A one-dimensional cluster A₃BC with contact forces

The real line holds three bosons A of mass 1, one particle B of mass 9 and a fixed centre C. H = Σpᵢ²/2mᵢ + Σgᵢⱼδ(xᵢ − xⱼ) over ten pairs (ħ = 1), where g(AA) = −2, g(AB) = −3, g(AC) = −1 and g(BC) = −1. Is A₃BC stable, and where is the bottom E of its spectrum?

Decimal bounds, including those on the margin of stability, are rounded outwards (lower ones down, upper ones up). Percentages come from the printed bounds.

A pair of reduced mass μ has the cusp exp(−κ|x|), with κ = −μg: κ(AA) = 2 × 1/2 = 1, κ(AB) = 3 × 9/10 = 27/10, κ(AC) = 1 × 1 = 1 and κ(BC) = 1 × 9 = 9. So A₂ is bound at −½ × 1 × 2 = −1, AB is bound at −½ × 27/10 × 3 = −81/20, AC is bound at −½ × 1 × 1 = −1/2 and BC is bound at −½ × 9 × 1 = −9/2.

Share each particle's kinetic energy equally among its attractive pairs (four for A, four for B), which then have reduced masses μ(AA) = 2, μ(AB) = 18/5, μ(AC) = 4 and μ(BC) = 36. That gives E ≥ −Σμg²/2 = −423/5 = −84.6000.

Barta: E is at least the least Hψ/ψ of any positive ψ. The product ψ of the ten cusps cancels every δ, and decays in each gap at the rate a = Σκ of the pairs spanning it. With vᵢ = −∂ᵢ ln ψ/mᵢ, the ten orderings up to reflection have
ordering | a | v | Hψ/ψ = −Σ½mv² | probability, rounded to sum to 1
AAABC | 57/10, 47/5, 111/10, 12 | −57/10, −37/10, −17/10, −1/10, 0 | −1229/50 | 0.1376
AAACB | 57/10, 47/5, 111/10, 171/10 | −57/10, −37/10, −17/10, 0, 19/10 | −2039/50 | 0.0965
AABAC | 57/10, 47/5, 157/10, 12 | −57/10, −37/10, −7/10, 37/10, 0 | −1607/50 | 0.0973
AABCA | 57/10, 47/5, 157/10, 57/10 | −57/10, −37/10, −7/10, 0, 57/10 | −2077/50 | 0.2048
AACAB | 57/10, 47/5, 87/5, 171/10 | −57/10, −37/10, 0, 3/10, 19/10 | −1969/50 | 0.0616
AACBA | 57/10, 47/5, 87/5, 57/10 | −57/10, −37/10, 0, 13/10, 57/10 | −2347/50 | 0.1847
ABAAC | 57/10, 87/5, 157/10, 12 | −57/10, −13/10, 17/10, 37/10, 0 | −1607/50 | 0.0525
ABACA | 57/10, 87/5, 157/10, 57/10 | −57/10, −13/10, 17/10, 0, 57/10 | −2077/50 | 0.1106
ACAAB | 57/10, 157/10, 87/5, 171/10 | −57/10, 0, −17/10, 3/10, 19/10 | −1699/50 | 0.0369
BAAAC | 171/10, 87/5, 157/10, 12 | −19/10, −3/10, 17/10, 37/10, 0 | −1229/50 | 0.0175
The least value, in AACBA, proves E ≥ −2347/50 = −46.9400. The probabilities go as 1/Πa, and averaging with their unrounded values gives E ≤ −38.0142.

The v need not be a gradient. Squaring ∂ᵢ + mᵢvᵢ proves E ≥ −max Σ½mv² whenever the separation speeds of two neighbours, before and after their exchange, add up to at least −2g: 4 for AA, 6 for AB, 2 for AC and 2 for BC. The centre C keeps v = 0. The optimum rounds to this, with v reversed and negated in mirror images.
ordering | v | Σ½mv²
AAABC | −6.78, −4.78, −2.78, −0.42, 0 | 39.0664
AAACB | −6, −4, −2, 0, 1.58 | 39.2338
AABAC | −6.46, −4.46, −1.06, 2.58, 0 | 39.196
AABCA | −5.97, −3.97, −0.81, 0, 4.58 | 39.14155
AACAB | −5.46, −3.46, 0, 0, 2.01 | 39.07205
AACBA | −5.29, −3.29, 0, 1.19, 5.18 | 39.19275
ABAAC | −6.19, −1.88, 0.72, 2.72, 0 | 39.02125
ABACA | −5.7, −1.55, 1.29, 0, 4.72 | 39.0275
ACAAB | −4.95, 0, −1.46, 0.54, 2.39 | 39.1673
BAAAC | −2.74, −1.05, 0.95, 2.95, 0 | 39.13795
In AACBA, for instance, AA has 2 × 2 = 4, AC has 3.29 − 1.29 = 2 with ACABA, CB has 1.19 + 0.81 = 2 with AABCA and BA has 3.99 + 2.01 = 6 with AACAB. Hence E ≥ −39.2338.

For an upper bound, let the rate in a gap depend freely on the two groups that it separates: a = 5.5 for A–A₂BC, 17.8 for B–A₃C, 14.7 for C–A₃B, 9.4 for A₂–ABC, 18.2 for AB–A₂C, 17.2 for AC–A₂B and 11.8 for BC–A₃.
ordering | probability, rounded to sum to 1 | v | Σ½mv² | contacts Σga
AAABC | 0.1202 | −5.5, −3.9, −2.4, −29/90, 0 | 26.08 | −11 − 18.8 − 35.4 − 14.7 = −79.9
AAACB | 0.0993 | −5.5, −3.9, −2.4, 0, 89/45 | 43.21 | −11 − 18.8 − 11.8 − 17.8 = −59.4
AABAC | 0.0825 | −5.5, −3.9, −13/15, 2.5, 0 | 29.24 | −11 − 28.2 − 51.6 − 14.7 = −105.5
AABCA | 0.2204 | −5.5, −3.9, −13/15, 0, 5.5 | 41.24 | −11 − 28.2 − 17.2 − 5.5 = −61.9
AACAB | 0.0644 | −5.5, −3.9, 0, 0.4, 89/45 | 40.41 | −11 − 9.4 − 18.2 − 53.4 = −92
AACBA | 0.2083 | −5.5, −3.9, 0, 127/90, 5.5 | 46.82 | −11 − 9.4 − 18.2 − 16.5 = −55.1
ABAAC | 0.0426 | −5.5, −127/90, 1, 2.5, 0 | 27.71 | −16.5 − 54.6 − 34.4 − 14.7 = −120.2
ABACA | 0.1139 | −5.5, −127/90, 1, 0, 5.5 | 39.71 | −16.5 − 54.6 − 17.2 − 5.5 = −93.8
ACAAB | 0.0352 | −5.5, 0, −1, 0.4, 89/45 | 33.31 | −5.5 − 17.2 − 36.4 − 53.4 = −112.5
BAAAC | 0.0132 | −89/45, −0.4, 1, 2.5, 0 | 21.31 | −53.4 − 36.4 − 34.4 − 14.7 = −138.9
The unrounded entries give E ≤ −38.4051, and sums of 3, 8 and 24 such functions, with identical particles told apart and then symmetrized, give −38.5829, −38.6995 and −38.7591 (3.2 s).

Against E ≤ −38.7591, relative gaps are 118% for shared kinetic energy, 21% for Barta and 0.98% for the unrounded v, whose bound is −39.1404 (20 ms). Uncertified, the optimum's multipliers (and the trial state) give probability 0.254 (0.227) to AACBA, 0.234 (0.227) to AABCA and 0.118 (0.117) to ABACA, the trial state's three likeliest orderings, while ⟨δ⟩ is 2.84 (2.80) for AA, 4.25 (4.22) for AB, 3.95 (3.87) for AC and 11.17 (11.18) for BC.

The same bound on the fragments gives thresholds of at least −23.5954 for C + A₃B, at least −22.5799 for A + A₂BC, at least −12.3670 for A₂ + ABC, at least −12.0834 for AC + A₂B, −17/2 for BC + A₃, at least −7.8667 for B + A₃C and at least −6.8278 for AB + A₂C. So A₃BC is stable, by at least 15.1637, or about 39% of |E|.